Pairing of 4 active electrons in shells of a circular disc: quasi-spin bounds

Above one frozen level, the model keeps four levels at ε = 0, 1.1, 1.5, 2.6 (in model units), with room for Ω = 2, 2, 1, 2 time-reversed pairs. All 4 electrons are paired (seniority 0). With p_j pairs in level j, and S₊ = Σ S_j₊ creating a pair in any state,
H = 2.2 p₂ + 3 p₃ + 5.2 p₄ − G S₊S₋, G = 2.
Bound the lowest energy E in this sector.

Bounds are rounded outwards (lower ones down, upper ones up), and the terms that go into them to the safe side. Gaps come from the printed numbers, unless stated otherwise.

The levels are quasi-spins 1, 1, 1/2, 1, with S_j₊S_j₋ = p_j(Ω_j − p_j + 1). The Fermi sea p = (2, 0, 0, 0) gives E ≤ 0 − 2·(2·1) = −4. The total quasi-spin is ≤ 7/2, so its Casimir gives S₊S₋ ≤ 2·6 = 12 and E ≥ 0 − 2·12 = −24. The state φ that attains 12 fills each level to 2/7, and has energy (2/7)·17.8 − 24 ≤ −18.91.

Cauchy–Schwarz. With weights w = 0.341, 0.287, 0.136, 0.236 of sum 1, S₊S₋ ≤ Σ S_j₊S_j₋/w_j, so H ≥ Σ f_j(p_j) with convex f_j:
f₁ = −(2/0.341) p(3 − p), increments −11.73, 0
f₂ = 2.2 p − (2/0.287) p(3 − p), increments −11.74, 2.20
f₃ = 3 p − (2/0.136) p(2 − p), increments −11.71
f₄ = 5.2 p − (2/0.236) p(3 − p), increments −11.75, 5.20
The 2 smallest increments end at −11.74 (next: −11.73) and give p = (0, 1, 0, 1), so E ≥ 0 − 11.738 + 0 − 11.75 ≥ −23.49.

Schur complement. The state φ draws 2 of 7 places without replacement, so its energy variance is (2·5/6)·[72.76/7 − (17.8/7)²] ≤ 6.547. Orthogonal to φ the quasi-spin is ≤ 5/2, so S₊S₋ ≤ 1·5 and H ≥ 0 − 2·5 = −10. With φ's energy rounded down, the lower root of (−18.915 − E)(−10 − E) = 6.547 gives E ≥ −19.598.

Two-level pieces. Write H as a sum of three pieces, each with one step of the spectrum and a share of G, so that E is at least the sum of their minima. With q pairs above level k, a piece is tridiagonal in q, for two quasi-spins that Perron–Frobenius makes maximal.
k | piece | quasi-spins | q | lowest ≥
1 | 2.2 q − 0.92 S₊S₋ | 1, 5/2 | 0 to 2 | −8.174
2 | 0.8 q − 0.32 S₊S₋ | 2, 3/2 | 0 to 2 | −3.267
3 | 2.2 q − 0.76 S₊S₋ | 5/2, 1 | 0 to 2 | −8.138
Piece 1 has diagonal (−1.84, −4.24, −2.96) and off-diagonal −0.92·(√10, 4). Shifted by 8.174, its pivots are 6.33, 2.60, 0.00081 > 0.
Piece 2 has diagonal (−1.92, −1.44, 0.32) and off-diagonal −0.32·(√18, 4). Shifted by 3.267, its pivots are 1.35, 0.459, 0.015 > 0.
Piece 3 has diagonal (−6.08, −3.12, 2.88) and off-diagonal −0.76·(4, √10). Shifted by 8.138, its pivots are 2.06, 0.527, 0.067 > 0.
Summing all three, E ≥ −19.579.

Barta. No off-diagonal element of H is positive, so E is at least the least local energy Hψ/ψ of any ψ > 0. With the amplitude Π x_j^p_j on each placement of the 2 pairs, Hψ/ψ = Σ 2ε_j p_j − G[2 + (Σ p_j/x_j)(Σ (Ω_j − p_j) x_j)]. For x = 1, 0.842, 0.796, 0.693, the five lowest of the 9 fillings p and the highest are
(0, 2, 0, 0): 4.4 − 2·(2 + 2.375297·4.182) ≥ −19.467
(0, 1, 1, 0): 5.2 − 2·(2 + 2.44393·4.228) ≥ −19.466
(2, 0, 0, 0): 0 − 2·(2 + 2·3.866) ≥ −19.464
(0, 0, 0, 2): 10.4 − 2·(2 + 2.88601·4.48) ≥ −19.459
(0, 0, 1, 1): 8.2 − 2·(2 + 2.6993·4.377) ≥ −19.430
(1, 0, 0, 1): 5.2 − 2·(2 + 2.44301·4.173) ≥ −19.190
So E ≥ −19.467.

The projected BCS state (S₁₊ + 0.85 S₂₊ + 0.8 S₃₊ + 0.69 S₄₊)²|0⟩/2! has a squared norm of about 10.7, the t² coefficient of (1 + t)² (1 + 0.7225 t)² (1 + 0.64 t) (1 + 0.4761 t)². It has ⟨p⟩ ≈ 0.752, 0.581, 0.262, 0.405 and, from unrounded values, Σ 2ε_j⟨p_j⟩ ≤ 4.16866 and ⟨S₊S₋⟩ ≥ 11.772172, so E ≤ 4.16866 − 2·11.772172 ≤ −19.3756. Barta's least and greatest local energies Hψ/ψ for a converged ψ > 0 (9 components, 10 ms) give −19.3761 ≤ E ≤ −19.3760, with ⟨p⟩ ≈ 0.754, 0.578, 0.262, 0.406. That upper bound is a gain of 15.376 on the sea, of which this projected state misses 0.0026%.

The column G = 2 gives the gap from each lower bound above to −19.3760, as a share of that gain. The other two use their own gains, and retuned, unrounded bounds.
method | G = 0.5 | G = 2 | G = 8 | time
Casimir | 208% | 30% | 6.6% | <1 ms
Cauchy–Schwarz | 53% | 27% | 21% | 30 ms
Schur | 108% | 1.4% | 0.015% | <1 ms
two-level pieces | 28% | 1.3% | 0.069% | 30 ms
Barta | 15% | 0.59% | 0.030% | 10 ms